The head of the 3 ← 0 band of ⁶⁹Ga¹³C

For the ⁴Σ⁻ state of ⁶⁹Ga¹³C, with electron spin ignored, let ρ = r/(2.004 Å) > 0 be the scaled bond length and z = 1 − 1/ρ. At rotational quantum number J, in cm⁻¹,

H_J = 0.3837(−d²/dρ² + J(J + 1)/ρ²) + V, V = 191000z² − 177000z³ − 86000z⁴ − 197000z⁵ + 2500000z⁶.

The constant B = 0.3837 belongs to the reduced mass 10.94 u. V was fitted to CCSD(T)/def2-TZVPP energies from 1.75 to 2.49 Å (rms error 2 cm⁻¹ about its unrounded minimum) and made to keep a single well outside that range; the rounded numbers define H_J.

Its eigenvalues are E(v, J), v = 0, 1, …. The R branch has lines R(J) = E(3, J + 1) − E(0, J). Find a J at which they stop rising and turn back, and prove it. All claims are about this model, not about experiment.

Bounds, including derived ones, are rounded outwards (lower ones down, upper ones up). Widths come from the rounded bounds, not all of which are printed.

An uncertified grid solution has rotational constants B₀ = 0.382123 and B₃ = 0.372659. With m = J + 1 the lines are then near 1587.81 + 0.754782m − 0.009464m², highest at J ≈ 38.9. The centrifugal term −4Dm³, with D = 0.3837²/191000 = 7.71×10⁻⁷, moves this to 38.1, and the grid's own lines peak at J = 38. A proof needs opposite signs for

R(38) − R(37) = E(3, 39) − E(3, 38) − E(0, 38) + E(0, 37),
R(39) − R(38) = E(3, 40) − E(3, 39) − E(0, 39) + E(0, 38).

Upper bounds alone decide neither. Sharp lower bounds up to v = 3 need a rough one on v = 4. Sturm's theorem gives V ≥ 146400(z − 0.0014)² − 2 on z < 1. This Kratzer potential has the exact levels 146400·0.9986²·(1 − g/n²) − 2, with g = 146400/0.3837 = 381548.084 and n = v + ½ + √(g + (J + ½)²). Hence E(4, 37) ≥ 2626.6 (n = 623.333042), E(4, 38) ≥ 2654.8 (n = 623.394445), E(4, 39) ≥ 2683.8 (n = 623.457458) and E(4, 40) ≥ 2713.5 (n = 623.522079).

At J = 39, the 4 functions ρ^(696 + k) exp(−687ρ), k = 0, 1, 2, 3, have Ritz values θ = 864.2458, 1394.7912, 1919.3921, 2438.1571, rounded up. The residuals (H − θᵢ)φᵢ of the Ritz vectors have the Gram matrix

G ≈ [11.8956, −56.3548, 3.93622, 7.87166; −56.3548, 274.033, −86.8627, 13.3329; 3.93622, −86.8627, 715.804, −252.005; 7.87166, 13.3329, −252.005, 1374.85].

The distances to 2683.8 are d = 1819.55, 1289.01, 764.408, 245.643. Lehmann's lower bounds are the eigenvalues of the matrix form of Temple's formula,

θᵢδᵢⱼ − Gᵢⱼ/√(dᵢdⱼ) ≈ [864.2392, 0.0368, −0.0033, −0.0118; 0.0368, 1394.5786, 0.0875, −0.0237; −0.0033, 0.0875, 1918.4556, 0.5816; −0.0118, −0.0237, 0.5816, 2432.5601],

namely E(0, 39) ≥ 864.2392, E(1, 39) ≥ 1394.5785, E(2, 39) ≥ 1918.4550 and E(3, 39) ≥ 2432.5607.

The table's first two rows take their upper bounds from ρ^696 to ρ^699, times exp(−687ρ), and each later row adds one power at either end. Widths of enclosures are relative to 2B = 0.7674, the spacing of lines near the band's origin. Bounds that are not printed are kept to 7 decimals. Lehmann's times leave out optimizing the Kratzer potential and the exponents.

lower bounds | width of E(0, 39) | width of E(3, 39) | R(38) − R(37) | R(39) − R(38) | time
Kratzer | 4830% | 28000% | [−253, 253] | [−252, 253] | 200 ms
Lehmann, 4 functions | 0.86% | 729% | [−6, 6] | [−6, 6] | 30 ms
Lehmann, 6 functions | 0.0017% | 704% | [−6, 6] | [−6, 6] | 30 ms
Lehmann, 8 functions | 2.6×10⁻⁵% | 1.3% | [0.002, 0.023] | [−0.017, 0.004] | 30 ms
Lehmann, 10 functions | 1.3×10⁻⁵% | 0.025% | [0.01264, 0.01301] | [−0.00700, −0.00657] | 40 ms
Lehmann, 12 functions | 1.3×10⁻⁵% | 0.0010% | [0.012831, 0.012847] | [−0.006779, −0.006762] | 60 ms

Both signs are first decided with 10 functions. The last row gives

J | E(0, J) | E(3, J + 1) | R(J)
37 | [805.7449740, 805.7449741] | [2408.4034023, 2408.4034099] | [1602.6584282, 1602.6584359]
38 | [834.6173010, 834.6173011] | [2437.2885683, 2437.2885761] | [1602.6712672, 1602.6712751]
39 | [864.2401705, 864.2401706] | [2466.9046670, 2466.9046749] | [1602.6644964, 1602.6645044]

So the R branch of ⁶⁹Ga¹³C turns back at J = 38, about 14.9 cm⁻¹ above the band's origin. The rigid estimate 38.9 is 1 line too late, and the corrected one, 38.1, names the right line.

Gaps and ratios use the printed bounds unless stated. Intermediate decimals and uncertified values are each rounded from full precision, but the formula for the lines and both estimates of J use the printed constants.